⁶⁴Ge in the p3/2–f5/2–p1/2 shell model with a contact force, spin 0

⁶⁴Ge is modelled as four protons and four neutrons outside an inert ⁵⁶Ni core, in the finite basis of the orbits 1p3/2, 0f5/2 and 1p1/2 at ε = 0, 0.8 and 1.1 MeV. They interact only through the contact force −C b³ δ(r₁ − r₂), for oscillator orbitals of length b, with C = 80 MeV for pairs of isospin 0 and 60 MeV for isospin 1. Bound E, the lowest of the 1,161 levels with spin I = 0.

Bounds are rounded outwards (lower ones down, upper ones up). Gaps come from the printed numbers, and each set of other percentages is rounded to sum to 100%, counting any unlisted rest.

Diagonal elements of the interaction V, in MeV:
p3/2–p3/2, J = 0…3: −2.16, −1.73, −0.43, −1.73
p3/2–f5/2, J = 1…4: −1.97, −0.78, −0.41, −0.78 (T = 0) and 0, −0.14, 0, −0.47 (T = 1)
p3/2–p1/2, J = 1, 2: −2.88, −1.73 (T = 0) and 0, −0.86 (T = 1)
f5/2–f5/2, J = 0…5: −2.19, −1.58, −0.50, −0.89, −0.21, −1.39
f5/2–p1/2, J = 2, 3: −0.44, −1.10 (T = 0) and −0.49, 0 (T = 1)
p1/2–p1/2, J = 0, 1: −1.08, −1.44
Between J = 0 pairs in p3/2, f5/2, p1/2, V ≈ [−2.16, −1.01, −1.53; −1.01, −2.19, −0.71; −1.53, −0.71, −1.08].

Average over all determinants of protons (p3/2)⁴, neutrons (p3/2)⁴. Pair counts times means of the unrounded V, isospin 0 then 1, are 10·(−1.729) + 18·(−0.720) for p3/2–p3/2. With Σε = 0, this centroid, taken without regard to spin, is −30.25.

H is the sum over 28 pairs of V + (ε₁ + ε₂)/7, whose lowest eigenvalues, with their (J, T), are at least −4.453 (1, 0), −3.918 (0, 1), −2.501 (1, 0) and −1.795 (3, 0). So E ≥ 28·(−4.453) ≥ −124.69. By Yang's bound one pair state holds at most 8·18/(2·24) = 3 pairs, so filling the multiplets gives E ≥ 9·(−4.453) + 9·(−3.918) + 9·(−2.501) + 1·(−1.795) ≥ −99.65.

Minimizing ⟨H⟩ over two-body density matrices that obey necessary conditions gives a lower bound. Coupled to good angular momentum, the matrix has 63 entries, with ⟨I²⟩ = 0. D, Q and G require ⟨O†O⟩ ≥ 0 for O = aa, a†a† and a†a, and T1 and T2 require ⟨O†O + OO†⟩ ≥ 0 for a†a†a† and a†a†a, in blocks labelled by the rank and isospin of O. Where a row's optimum clearly violates a block not yet imposed, one is named.
conditions | blocks, largest size | E ≥ | gap | violated eigenvalue | time
D | 10, 5 | −108.48 | 990% | G(0, 1): −3.2 | 20 ms
DQ | 20, 5 | −107.25 | 972% | G(0, 1): −3.0 | 30 ms
DG | 22, 8 | −39.48 | 29% | T2(1/2, 1/2): −0.13 | 0.1 s
DQG | 32, 8 | −39.48 | 29% | T2(1/2, 1/2): −0.13 | 0.1 s
+T1 | 45, 22 | −39.47 | 28% | T2(1/2, 1/2): −0.12 | 0.2 s
+T2 | 60, 66 | −37.64 | 2.9% | – | 0.9 s
From above, diagonalization (28,503 states, 0.9 s) gives −37.43. So −37.64 ≤ E ≤ −37.43 MeV, with the lower bound from the +T2 row, whose own certificate isn't printed. Gaps to that upper bound are shares of 7.18 MeV, the trial state's gain below the centroid.

In the trial state, the DQG certificate's squares make up its gap of 2.05 MeV (G 84%, D 16%). Of its 12 G blocks, these matter most. Listed, from unrounded values, are the lowest eigenvalue at the DQ optimum, the MeV lost if the block is dropped, its squares' value in the trial state, and the main transitions in its leading square (where that is well determined).
block | eigenvalue | loss | value | transitions
(0, 1) | −2.99 | 12 | 0.01 | 50% f5/2→f5/2, 33% p3/2→p3/2, 17% p1/2→p1/2
(1, 0) | −2.97 | 6.2 | 0.12 | –
(1, 1) | −1.10 | 4.3 | 0.23 | 30% p3/2→p3/2, 28% p1/2→p3/2, 21% p3/2→p1/2
(2, 0) | −0.75 | 1.4 | 0.36 | 54% f5/2→p1/2, 25% f5/2→p3/2, 13% p1/2→f5/2
(3, 0) | −0.36 | 0.81 | 0.05 | 79% f5/2→f5/2, 11% f5/2→p3/2, 9% f5/2→p1/2
(2, 1) | −2.98 | 0.44 | 0.33 | 24% f5/2→f5/2, 23% f5/2→p1/2, 22% p1/2→p3/2
(4, 0) | −0.17 | 0.39 | 0.50 | 84% f5/2→p3/2, 15% p3/2→f5/2
(3, 1) | −0.86 | 0.021 | 0.10 | 47% f5/2→p1/2, 36% f5/2→f5/2, 10% f5/2→p3/2

The orbits' occupations (uncertified), and the number of pairs in the fullest J = 0 isotriplet:
optimum | p3/2 | f5/2 | p1/2 | pairs
DQ | 4.00 | 2.00 | 2.00 | <0.001
DQG | 4.70 | 1.28 | 2.02 | 2.14
+T1 | 4.69 | 1.28 | 2.02 | 2.15
+T2 | 5.58 | 0.28 | 2.13 | 2.55
diagonalization | 5.59 | 0.19 | 2.23 | 2.57

The lowest level of each of these spins, with the same H, has these two lower bounds and upper bound:
I | DQG | +T2 | E ≤
0 | −39.48 | −37.64 | −37.43
2 | −39.40 | −37.27 | −35.04
4 | −38.29 | −35.55 | −31.02
6 | −36.27 | −32.66 | −27.41
8 | −33.43 | −28.57 | −24.62
10 | −29.60 | −23.18 | −21.04
Above the I = 0 level, I = 2 lies at 0.16 to 2.60, I = 4 lies at 1.88 to 6.62 and I = 6 lies at 4.77 to 10.23 MeV, and I = 8 and 10 lie above it too.